LiHe₄¹⁰⁺ as a regular pentagon: a lower bound from the local energy of a combination of Slater functions

An electron moves around these fixed nuclei, with positions (x, y, z) in bohr:
  1: charge 3 at (0.69, 0, 0)
  2: charge 2 at (−0.01, 0.97, 0)
  3: charge 2 at (−1.16, 0.6, 0)
  4: charge 2 at (−1.16, −0.6, 0)
  5: charge 2 at (−0.01, −0.97, 0)
E is the ground-state energy. In atomic units, without the constant repulsion between the nuclei, H = −∇²/2 + V, where V is the sum over the nuclei of −(charge)/(distance from the nucleus). Write Δ for ∇².
A variational calculation with many Gaussians gives E ≈ −10.18 (computed). The task is to prove a lower bound without a basis set.

Terms that are alike share a coefficient, and are written as sums:
  Σ is over all the nuclei
  Σ_A is over nucleus 1
  Σ_B is over nuclei 2 and 5
  Σ_C is over nuclei 3 and 4
  Σ_K is over the pairs (1, 2) and (1, 5), 1.2 apart
  Σ_L is over the pairs (2, 3) and (5, 4), 1.2 apart
  Σ_M is over the pair (3, 4), 1.2 apart
Inside a sum, a is the electron's distance from the first nucleus and b from the second. So |∇a| = 1 and Δa = 2/a, and c = ∇a·∇b is the cosine of the angle between the directions to the two nuclei. Also r² = x² + y² + z².

For a positive function P, which may have cusps but no kink across a surface, the local energy of φ = P is
  W = Hφ/φ = V − ΔP/(2P).
For any state ψ, integration by parts gives ⟨ψ|H − W|ψ⟩ = ∫|∇ψ − ψ∇φ/φ|²/2 ≥ 0, so E ≥ inf W (Barta's inequality). If P is a linear combination of fixed functions, W ≥ a given bound is one linear constraint on the coefficients for each point, so the best bound comes from linear programs, and needs no integrals. Only a few constraints are active. Adding a multiple of f to P changes W at the rate ((V − W)f − Δf/2)/P. The sum of these rates, weighted by the active constraints' Lagrange multipliers, is the rate at which the best bound starts to change, so it gives the coefficient's sign. The exception is an f that outgrows P far away, as a negative coefficient would then make P negative. Limits are for ε → 0⁺. Where W diverges, the constraint is that its leading coefficient is not negative, and the rates are those of that coefficient. The rates use the printed coefficients. Multipliers and optimized values are only computed. The multipliers add up to 1, apart from those where W diverges, and negligible ones are left out. “Proved” means that P > 0 and W ≥ the bound were verified for all configurations by interval arithmetic on boxes, with 1/r as a coordinate far away, and with each pole bounded through its coefficient. Proved bounds are rounded down, and the gaps and their percentages come from the bounds and E as printed.

Far away, W tends to −k²/2 if P falls off as exp(−kr), so the bound can only approach E if k ≤ √(−2E) ≈ 4.51. Start with equal orbitals on all the nuclei, P = Σ(exp(−4.1a)). At a nucleus, W has a pole with coefficient 4.1/P minus the charge. For one nucleus of each kind:
  nucleus 1: P ≈ 1.016, coefficient 1.035
  nucleus 2: P ≈ 1.015, coefficient 2.039
  nucleus 3: P ≈ 1.015, coefficient 2.039
No pole is negative, and E ≥ −15.2 is proved, which leaves a gap of 5.0 to the computed E. W is lowest at (−0.25, 0, 0), 0.94 from nucleus 1, which is constraint (1).

Each new term comes from a scan of simple ones, with exponents and constants sized from the variational calculation. Every candidate in turn is added, with all the coefficients roughly optimized, and is set aside if that fails or makes them very large. One of the rest is picked by how close its bound comes to the computed E, with a penalty for a long formula. The other candidates shown are sampled afterwards, favouring those that gain, but leaving out any that beat it or nearly tie. Pairs of the candidates shown are tried too, though some may be skipped. A pair is kept only if it looks clearly better than those tried that include the term picked and have no tiny coefficient. The search also tries dropping a term that it added earlier. These tries are reported only when they are adopted.

Round 1. About 110 candidates are tried for a term βf, including these:
  f = Σ_K((a + b)² exp(−2.05a − 2.05b)), Δf = Σ_K((4(a + b)/a − 4.1(a + b)²/a + 4(a + b)/b − 4.1(a + b)²/b + 4(1 + c) − 16.4(1 + c)(a + b) + 8.405(1 + c)(a + b)²) exp(−2.05a − 2.05b)). It outgrows P far away, so β ≥ 0.
  f = Σ_M(ab exp(−2.05a − 2.05b)), Δf = Σ_M((2a/b + 2b/a − 4.1a(2 + c) − 4.1b(2 + c) + 2c + 8.405ab(1 + c)) exp(−2.05a − 2.05b)). It outgrows P far away, so β ≥ 0.
  f = Σ_L(b exp(−4.1a)), Δf = Σ_L((2/b − 8.2b/a + 16.81b − 8.2c) exp(−4.1a)). It outgrows P far away, so β ≥ 0.
  f = Σ_L(b² exp(−4.1a)), Δf = Σ_L((6 − 8.2b²/a + 16.81b² − 16.4bc) exp(−4.1a)). It outgrows P far away, so β ≥ 0.
With all the coefficients optimized again:
  f | rate at (1) | best β | bound
  Σ_K((a + b)² exp(−2.05a − 2.05b)) | 11 | 1.4 | −13.0
  Σ_M(ab exp(−2.05a − 2.05b)) | 0.96 | 17 | −14.0
  Σ_L(b exp(−4.1a)) | 0.21 | 0.98 | −15.1
  Σ_L(b² exp(−4.1a)) | 0.0085 | no gain (meaning under about 1% of what is left to gain)
Keep Σ_K((a + b)² exp(−2.05a − 2.05b)), so that P = Σ(exp(−4.1a)) + β Σ_K((a + b)² exp(−2.05a − 2.05b)).
With β = 1.4, E ≥ −13.1 is proved, which leaves a gap of 2.9.
At the optimum, the active constraints are:
  (1) (−0.9, 0, 0), 0.65 from nuclei 3 and 4: multiplier 0.9
  (2) (0.53, 0, 0), 0.16 from nucleus 1: multiplier 0.1

Round 2. About 110 candidates are tried for a term γf, including these:
  f = Σ_K(a exp(−4.1b)), Δf = Σ_K((2/a − 8.2a/b + 16.81a − 8.2c) exp(−4.1b)).
  f = Σ_C(exp(−4.1a)/(2 + a)), Δf = Σ_C((−8.2/(a(2 + a)) + 16.81/(2 + a) − 2/(a(2 + a)²) + 8.2/(2 + a)² + 2/(2 + a)³) exp(−4.1a)).
  f = Σ_M((a + b)² exp(−2.05a − 2.05b)), Δf = Σ_M((4(a + b)/a − 4.1(a + b)²/a + 4(a + b)/b − 4.1(a + b)²/b + 4(1 + c) − 16.4(1 + c)(a + b) + 8.405(1 + c)(a + b)²) exp(−2.05a − 2.05b)).
  f = Σ_L((a² − b²) exp(−6a)), Δf = Σ_L((−36a + 12b²/a + 36a² − 36b² + 24bc) exp(−6a)).
  f = Σ_L((a − b) exp(−4.1a)), Δf = Σ_L((2/a − 8.2(a − b)/a − 2/b + 8.2(c − 1) + 16.81(a − b)) exp(−4.1a)).
  f = Σ_K(exp(−4.1b)/(2 + a)), Δf = Σ_K((−8.2/(b(2 + a)) + 16.81/(2 + a) − 2/(a(2 + a)²) + 8.2c/(2 + a)² + 2/(2 + a)³) exp(−4.1b)).
With all the coefficients optimized again:
  f | rates at (1), (2) | weighted sum | best γ | bound
  Σ_K(a exp(−4.1b)) | −0.14, −0.26 | −0.15 | −0.57 | −12.87
  Σ_C(exp(−4.1a)/(2 + a)) | −0.33, −0.0072 | −0.30 | −1.6 | −12.48
  Σ_M((a + b)² exp(−2.05a − 2.05b)) | 2.1, −0.13 | 1.9 | 0.26 | −12.52
  Σ_L((a² − b²) exp(−6a)) | −0.0087, 0.13 | 0.0052 | no gain
  Σ_L((a − b) exp(−4.1a)) | 0.042, 0.28 | 0.066 | 0.49 | −12.93
  Σ_K(exp(−4.1b)/(2 + a)) | −0.049, −0.14 | −0.058 | −2.0 | −12.85
Keep Σ_C(exp(−4.1a)/(2 + a)), so that P = Σ(exp(−4.1a)) + β Σ_K((a + b)² exp(−2.05a − 2.05b)) + γ Σ_C(exp(−4.1a)/(2 + a)).
With γ = −1.5 and β = 1, E ≥ −12.5 is proved, which leaves a gap of 2.3.
At the optimum, the active constraints are:
  (1) (0.414, 0.228, 0), 0.36 from nucleus 1: multiplier 1
  (2) (ε − 1.16, 0.6, 0), on nucleus 3: the coefficient of 1/ε in W, multiplier 0.002

Round 3. About 100 candidates are tried for a term δf, including these:
  f = Σ_K(exp(−3a − 3b)), Δf = Σ_K((−6/a − 6/b + 18 + 18c) exp(−3a − 3b)).
  f = Σ_B(exp(−4.1a)), Δf = Σ_B((16.81 − 8.2/a) exp(−4.1a)).
  f = Σ_L(exp(−3.28a − 0.82b)), Δf = Σ_L((−6.56/a − 1.64/b + 0.6724(17 + 8c)) exp(−3.28a − 0.82b)).
  f = Σ_K((a − b) exp(−4.1a)), Δf = Σ_K((2/a − 8.2(a − b)/a − 2/b + 8.2(c − 1) + 16.81(a − b)) exp(−4.1a)).
  f = Σ_A(a exp(−4.1a)), Δf = Σ_A((2/a − 16.4 + 16.81a) exp(−4.1a)).
  f = Σ_C(exp(−6a)), Δf = Σ_C((36 − 12/a) exp(−6a)).
With all the coefficients optimized again:
  f | rates at (1), (2) | weighted sum | best δ | bound
  Σ_K(exp(−3a − 3b)) | 0.44, −0.00071 | 0.44 | 2.3 | −12.21
  Σ_B(exp(−4.1a)) | −0.44, −0.060 | −0.44 | −0.78 | −12.10
  Σ_L(exp(−3.28a − 0.82b)) | −0.23, −0.10 | −0.23 | −0.35 | −12.40
  Σ_K((a − b) exp(−4.1a)) | 2.7, −0.0021 | 2.7 | 0.092 | −12.23
  Σ_A(a exp(−4.1a)) | 0.77, −0.0055 | 0.77 | 0.37 | −12.24
  Σ_C(exp(−6a)) | −0.0029, 13 | 0.023 | no gain
Keep Σ_B(exp(−4.1a)), so that P = Σ(exp(−4.1a)) + β Σ_K((a + b)² exp(−2.05a − 2.05b)) + γ Σ_C(exp(−4.1a)/(2 + a)) + δ Σ_B(exp(−4.1a)).
With δ = −0.78, γ = −1.5 and β = 0.9, E ≥ −12.11 is proved, which leaves a gap of 1.9.
At the optimum, the active constraints are:
  (1) (0.41, 0.24, 0), 0.37 from nucleus 1: multiplier 0.8
  (2) (0.16, 0.65, 0), 0.36 from nucleus 2: multiplier 0.2
  (3) (ε − 1.16, 0.6, 0), on nucleus 3: the coefficient of 1/ε in W, multiplier 0.0036

Round 4. So far k = 4.1. Try other values in P = Σ(exp(−ka)) + β Σ_K((a + b)² exp(−0.5ka − 0.5kb)) + γ Σ_C(exp(−ka)/(2 + a)) + δ Σ_B(exp(−ka)), optimizing the coefficients for each:
  k = 3.2: −12.151
  k = 3.6: −12.116
  k = 3.9: −12.107
  k = 4.1: −12.100
  k = 4.2: −12.098
  k = 4.5: −12.490
Keep k = 4.2, so that P = Σ(exp(−4.2a)) + β Σ_K((a + b)² exp(−2.1a − 2.1b)) + γ Σ_C(exp(−4.2a)/(2 + a)) + δ Σ_B(exp(−4.2a)).
With δ = −0.8, γ = −1.6 and β = 0.8, E ≥ −12.15 is proved, which leaves a gap of 2.0.
At the optimum, the active constraints are:
  (1) (0.41, 0.24, 0), 0.37 from nucleus 1: multiplier 0.86
  (2) (0.14, 0.68, 0), 0.33 from nucleus 2: multiplier 0.14
  (3) (ε − 1.16, 0.6, 0), on nucleus 3: the coefficient of 1/ε in W, multiplier 0.0028

Round 5. About 100 candidates are tried for a term ηf, including these:
  f = Σ_M(ab exp(−3a − 3b)), Δf = Σ_M((2a/b + 2b/a − 6a(2 + c) − 6b(2 + c) + 2c + 18ab(1 + c)) exp(−3a − 3b)).
  f = Σ_K(exp(−0.84a − 3.36b)), Δf = Σ_K((−1.68/a − 6.72/b + 0.7056(17 + 8c)) exp(−0.84a − 3.36b)).
  f = z² exp(−4.2√(0.5 + r²))/(0.5 + r²), Δf = (2/(0.5 + r²) − 29.4z²/((0.5 + r²)√(0.5 + r²)) − 14z²/(0.5 + r²)² + 17.64r²z²/(0.5 + r²)² + 21r²z²/((0.5 + r²)²√(0.5 + r²)) + 8r²z²/(0.5 + r²)³) exp(−4.2√(0.5 + r²)).
  f = x² exp(−4.2√(0.2 + r²))/(0.2 + r²), Δf = (2/(0.2 + r²) − 29.4x²/((0.2 + r²)√(0.2 + r²)) − 14x²/(0.2 + r²)² + 17.64r²x²/(0.2 + r²)² + 21r²x²/((0.2 + r²)²√(0.2 + r²)) + 8r²x²/(0.2 + r²)³) exp(−4.2√(0.2 + r²)).
  f = Σ_K(exp(−2.1a − 2.1b)), Δf = Σ_K((−4.2/a − 4.2/b + 8.82(1 + c)) exp(−2.1a − 2.1b)).
With all the coefficients optimized again:
  f | rates at (1), (2), (3) | weighted sum | best η | bound
  Σ_M(ab exp(−3a − 3b)) | −0.0027, −0.0076, −0.15 | −0.0038 | no gain
  Σ_K(exp(−0.84a − 3.36b)) | −0.048, 5.4, −0.034 | 0.71 | 0.25 | −12.03
  z² exp(−4.2√(0.5 + r²))/(0.5 + r²) | −0.10, −0.081, 0 | −0.097 | −2.2 | −11.91
  x² exp(−4.2√(0.2 + r²))/(0.2 + r²) | 0.84, −0.20, −0.020 | 0.69 | 0.39 | −11.97
  Σ_K(exp(−2.1a − 2.1b)) | 1.1, 2.9, −0.015 | 1.4 | 0.092 | −12.01
Some of their pairs, including the one that looked best, as ηf + ζg:
  f | g | best η, ζ | bound
  Σ_M(ab exp(−3a − 3b)) | Σ_K(exp(−2.1a − 2.1b)) | 4.0, 1.1 | −11.48
  Σ_K(exp(−0.84a − 3.36b)) | x² exp(−4.2√(0.2 + r²))/(0.2 + r²) | 0.15, 0.31 | −11.88
  z² exp(−4.2√(0.5 + r²))/(0.5 + r²) | x² exp(−4.2√(0.2 + r²))/(0.2 + r²) | −1.9, 0.35 | −11.85
  Σ_M(ab exp(−3a − 3b)) | Σ_K(exp(−0.84a − 3.36b)) | 0.13, 0.47 | −12.02
Keep Σ_M(ab exp(−3a − 3b)) and Σ_K(exp(−2.1a − 2.1b)), so that P = Σ(exp(−4.2a)) + β Σ_K((a + b)² exp(−2.1a − 2.1b)) + γ Σ_C(exp(−4.2a)/(2 + a)) + δ Σ_B(exp(−4.2a)) + η Σ_M(ab exp(−3a − 3b)) + ζ Σ_K(exp(−2.1a − 2.1b)).
With ζ = 1, η = 3, δ = −0.9, γ = −1.5 and β = 0.8, E ≥ −11.52 is proved, which leaves a gap of 1.3.

Round 6. About 100 candidates are tried for a term κf, including these:
  f = Σ_M((a − b)² exp(−2.1a − 2.1b)), Δf = Σ_M((4(a − b)/a − 4.2(a − b)²/a − 4(a − b)/b − 4.2(a − b)²/b + 4(1 − c) + 8.82(1 + c)(a − b)²) exp(−2.1a − 2.1b)).
  f = x² exp(−6√(0.2 + r²)), Δf = (2 + 36r²x²/(0.2 + r²) + 6r²x²/((0.2 + r²)√(0.2 + r²)) − 42x²/√(0.2 + r²)) exp(−6√(0.2 + r²)).
  f = Σ_C(a² exp(−4.2a)), Δf = Σ_C((6 − 25.2a + 17.64a²) exp(−4.2a)).
  f = x² exp(−6√(0.5 + r²)), Δf = (2 + 36r²x²/(0.5 + r²) + 6r²x²/((0.5 + r²)√(0.5 + r²)) − 42x²/√(0.5 + r²)) exp(−6√(0.5 + r²)).
  f = Σ_L(ab exp(−2.1a − 2.1b)), Δf = Σ_L((2a/b + 2b/a − 4.2a(2 + c) − 4.2b(2 + c) + 2c + 8.82ab(1 + c)) exp(−2.1a − 2.1b)).
With all the coefficients optimized again:
  f | best κ | bound
  Σ_M((a − b)² exp(−2.1a − 2.1b)) | no gain
  x² exp(−6√(0.2 + r²)) | 1.8 | −11.38
  Σ_C(a² exp(−4.2a)) | 2.3 | −11.25
  x² exp(−6√(0.5 + r²)) | 9.4 | −11.34
  Σ_L(ab exp(−2.1a − 2.1b)) | 2.2 | −11.23
Keep Σ_L(ab exp(−2.1a − 2.1b)), so that P = Σ(exp(−4.2a)) + β Σ_K((a + b)² exp(−2.1a − 2.1b)) + γ Σ_C(exp(−4.2a)/(2 + a)) + δ Σ_B(exp(−4.2a)) + η Σ_M(ab exp(−3a − 3b)) + ζ Σ_K(exp(−2.1a − 2.1b)) + κ Σ_L(ab exp(−2.1a − 2.1b)).
With κ = 2, ζ = 2.4, η = 1, δ = −0.77, γ = −1.4 and β = 0.5, E ≥ −11.27 is proved, which leaves a gap of 1.1.

So far, P = Σ(exp(−4.2a)) + 0.5 Σ_K((a + b)² exp(−2.1a − 2.1b)) − 1.4 Σ_C(exp(−4.2a)/(2 + a)) − 0.77 Σ_B(exp(−4.2a)) + Σ_M(ab exp(−3a − 3b)) + 2.4 Σ_K(exp(−2.1a − 2.1b)) + 2 Σ_L(ab exp(−2.1a − 2.1b))
gives E ≥ −11.27. The gap is 11% of the binding energy, −E.

The search went further. Those steps are left out, as each gained little or was not proved, but they did lead to a better bound. The best one proved is E ≥ −11.15, which leaves a gap of 0.97, and comes from
  P = Σ(exp(−4.2a)) + 0.5 Σ_K((a + b)² exp(−2.1a − 2.1b)) − 1.4 Σ_C(exp(−4.2a)/(2 + a)) − 0.3 Σ_B(exp(−4.2a)) + 2.7 Σ_K(exp(−2.1a − 2.1b)) + 2.5 Σ_L(ab exp(−2.1a − 2.1b)) − Σ_K(exp(−0.84a − 3.36b)).